Checking a proposed bound for the Ising model in a tilted field on an open chain of three sites

Each site has a spin ½ with Pauli matrices X, Y, Z, and a string is a product of these. A bound on the lowest eigenvalue E₀ is claimed by adding the numbered lines. Is the proof sound, and is the claim true?
  (a) H = 3Z₁Z₂ + 3Z₂Z₃ − 5X₁ − X₂ − 5X₃ − Z₁ − Z₂ − Z₃
    (1) 3Z₂Z₃ − Z₂ − Z₃ ≥ −3, as the strings commute, and their product keeps the three terms from all being negative
    (2) −5X₁ − Z₁ + 3Z₁Z₂ ≥ −√35, as these anticommute
    (3) −X₂ ≥ −1
    (4) −5X₃ ≥ −5
    Claim: E₀ ≥ −9 − √35
  (b) H = −3Z₁Z₂ − 2Z₂Z₃ − 3X₁ − 3X₂ − 3X₃ − 2Z₁ − Z₂ − 2Z₃
    (1) −3X₁ − 2Z₁ ≥ −3, as when one string is ±1 the rest have mean 0
    (2) −3X₂ − 3Z₁Z₂ ≥ −3, as when one string is ±1 the rest have mean 0
    (3) −Z₂ ≥ −1
    (4) −3X₃ − 2Z₃ ≥ −√13, as these anticommute
    (5) −2Z₂Z₃ ≥ −2
    Claim: E₀ ≥ −9 − √13
  (c) H = −2Z₁Z₂ − 2Z₂Z₃ − X₁ − X₂ − X₃ − Z₁ − Z₂ − Z₃
    (1) −X₁ − Z₁ ≥ −√2, as these anticommute
    (2) −X₂ − Z₂ − 2Z₁Z₂ ≥ −√6, as these anticommute
    (3) −X₃ − 2Z₂Z₃ ≥ −√5, as these anticommute
    (4) −Z₃ ≥ −1
    Claim: E₀ ≥ −1 − √2 − √5 − √6

Proved bounds are rounded outwards (lower ones down, upper ones up). Percentages come from the rounded numbers as printed.

(a) Line by line:
(1) (Z₂Z₃)(−Z₂) = −Z₃, so when the first two terms are negative the third is positive. The cheapest term to give up leaves −3.
(2) Z₁ and Z₁Z₂ commute, and leave the cross term 2(−Z₁)(3Z₁Z₂) = −6Z₂. The square is 35 − 6Z₂, so the minimum is −√41, not −√35.
(3) (−X₂)² = 1, so the minimum is −1.
(4) (−5X₃)² = 25, so the minimum is −5.
The left sides add up to H. With line (2) corrected, the argument proves only E₀ ≥ −3 − √41 − 1 − 5 = −9 − √41 ≥ −15.4032, against the claimed −9 − √35 ≈ −14.9161.

For an upper bound, take the state (unnormalized, with Z = 1 on ↑):
  3|↑↑↑⟩ + 4|↑↑↓⟩ + 7|↑↓↑⟩ + 4|↑↓↓⟩ + 4|↓↑↑⟩ + 6|↓↑↓⟩ + 4|↓↓↑⟩ + 2|↓↓↓⟩ on sites 1, 2 and 3, with ⟨X₁⟩ = ⟨X₃⟩ = 8/9, ⟨Z₁⟩ = ⟨Z₃⟩ = 1/9, ⟨X₂⟩ = 65/81, ⟨Z₂⟩ = −4/81, ⟨Z₁Z₂⟩ = ⟨Z₂Z₃⟩ = −4/9
This gives ⟨H⟩ = 3·(−4/9) + 3·(−4/9) − 5·(8/9) − 65/81 − 5·(8/9) − 1/9 + 4/81 − 1/9 = −1015/81 ≤ −12.5308. That does not contradict the claim.

On any set of mutually anticommuting strings P, Σ⟨P⟩² ≤ 1, because the operator Σ⟨P⟩P has the mean Σ⟨P⟩² and squares to that same number. These inequalities can be added with weights. The weighted sets
  1 × {X₁, Z₁}
  1 × {X₂, Z₂}
  3 × {Z₁Z₂, X₁}
  1 × {X₃, Z₃}
  3 × {Z₂Z₃, X₃}
add up to 3⟨Z₁Z₂⟩² + 3⟨Z₂Z₃⟩² + 4⟨X₁⟩² + ⟨X₂⟩² + 4⟨X₃⟩² + ⟨Z₁⟩² + ⟨Z₂⟩² + ⟨Z₃⟩² ≤ 9. By Cauchy–Schwarz, with each squared coupling divided by its coefficient in that sum,
  ⟨H⟩² ≤ 9·(9/3 + 9/3 + 25/4 + 1 + 25/4 + 1 + 1 + 1) = 405/2,
so E₀ ≥ −9√10/2 ≥ −14.2303. The claim is true, though its proof was not sound.

Hence −14.2303 ≤ E₀ ≤ −12.5308, a gap of 14% of the trial energy's depth below the spectrum's mean (at 0). Numerically (uncertified) E₀ ≈ −12.5664, so the lower bound has 98% of the slack.

(b) Line by line:
(1) (−3X₁ − 2Z₁)² = 13, so the minimum is −√13, not −3. It is reached where no one string is ±1.
(2) (−3X₂ − 3Z₁Z₂)² = 18, so the minimum is −3√2, not −3. It is reached where no one string is ±1.
(3) (−Z₂)² = 1, so the minimum is −1.
(4) (−3X₃ − 2Z₃)² = 13, so the minimum is −√13.
(5) (−2Z₂Z₃)² = 4, so the minimum is −2.
The left sides add up to H. With lines (1) and (2) corrected, the argument proves only E₀ ≥ −√13 − 3√2 − 1 − √13 − 2 = −3 − 3√2 − 2√13 ≥ −14.4538, against the claimed −9 − √13 ≈ −12.6056.

For an upper bound, take these blocks side by side:
  7|↑↑⟩ + 2|↑↓⟩ + 2|↓↑⟩ + |↓↓⟩ on sites 1 and 2, with ⟨X₁⟩ = ⟨X₂⟩ = 16/29, ⟨Z₁⟩ = ⟨Z₂⟩ = 24/29, ⟨Z₁Z₂⟩ = 21/29
  3|↑⟩ + |↓⟩ on site 3, with ⟨X₃⟩ = 3/5, ⟨Z₃⟩ = 4/5
A term's mean is the product of its parts' means in the blocks. This gives ⟨H⟩ = −3·(21/29) − 2·(24/29)·(4/5) − 3·(16/29) − 3·(16/29) − 3·(3/5) − 2·(24/29) − 24/29 − 2·(4/5) = −368/29 ≤ −12.6896. That is below the claimed bound, so the claim is false.

Hence −14.4538 ≤ E₀ ≤ −12.6896, a gap of 14% of the trial energy's depth below the spectrum's mean (at 0). Numerically E₀ ≈ −12.7356, so the lower bound has 97% of the slack.

(c) Line by line:
(1) (−X₁ − Z₁)² = 2, so the minimum is −√2.
(2) Z₂ and Z₁Z₂ commute, and leave the cross term 2(−Z₂)(−2Z₁Z₂) = 4Z₁. The square is 6 + 4Z₁, so the minimum is −√10, not −√6.
(3) (−X₃ − 2Z₂Z₃)² = 5, so the minimum is −√5.
(4) (−Z₃)² = 1, so the minimum is −1.
The left sides add up to H. With line (2) corrected, the argument proves only E₀ ≥ −√2 − √10 − √5 − 1 = −1 − √2 − √5 − √10 ≥ −7.8126, against the claimed −1 − √2 − √5 − √6 ≈ −7.0998.

For an upper bound, take these blocks side by side:
  6|↑⟩ + |↓⟩ on site 1, with ⟨X₁⟩ = 12/37, ⟨Z₁⟩ = 35/37
  7|↑⟩ + |↓⟩ on site 2, with ⟨X₂⟩ = 7/25, ⟨Z₂⟩ = 24/25
  6|↑⟩ + |↓⟩ on site 3, with ⟨X₃⟩ = 12/37, ⟨Z₃⟩ = 35/37
This gives ⟨H⟩ = −2·(35/37)·(24/25) − 2·(24/25)·(35/37) − 12/37 − 7/25 − 12/37 − 35/37 − 24/25 − 35/37 = −6857/925 ≤ −7.4129. That is below the claimed bound, so the claim is false.

Hence −7.8126 ≤ E₀ ≤ −7.4129, a gap of 5.4% of the trial energy's depth below the spectrum's mean (at 0). Numerically E₀ ≈ −7.4322, so the lower bound has 95% of the slack.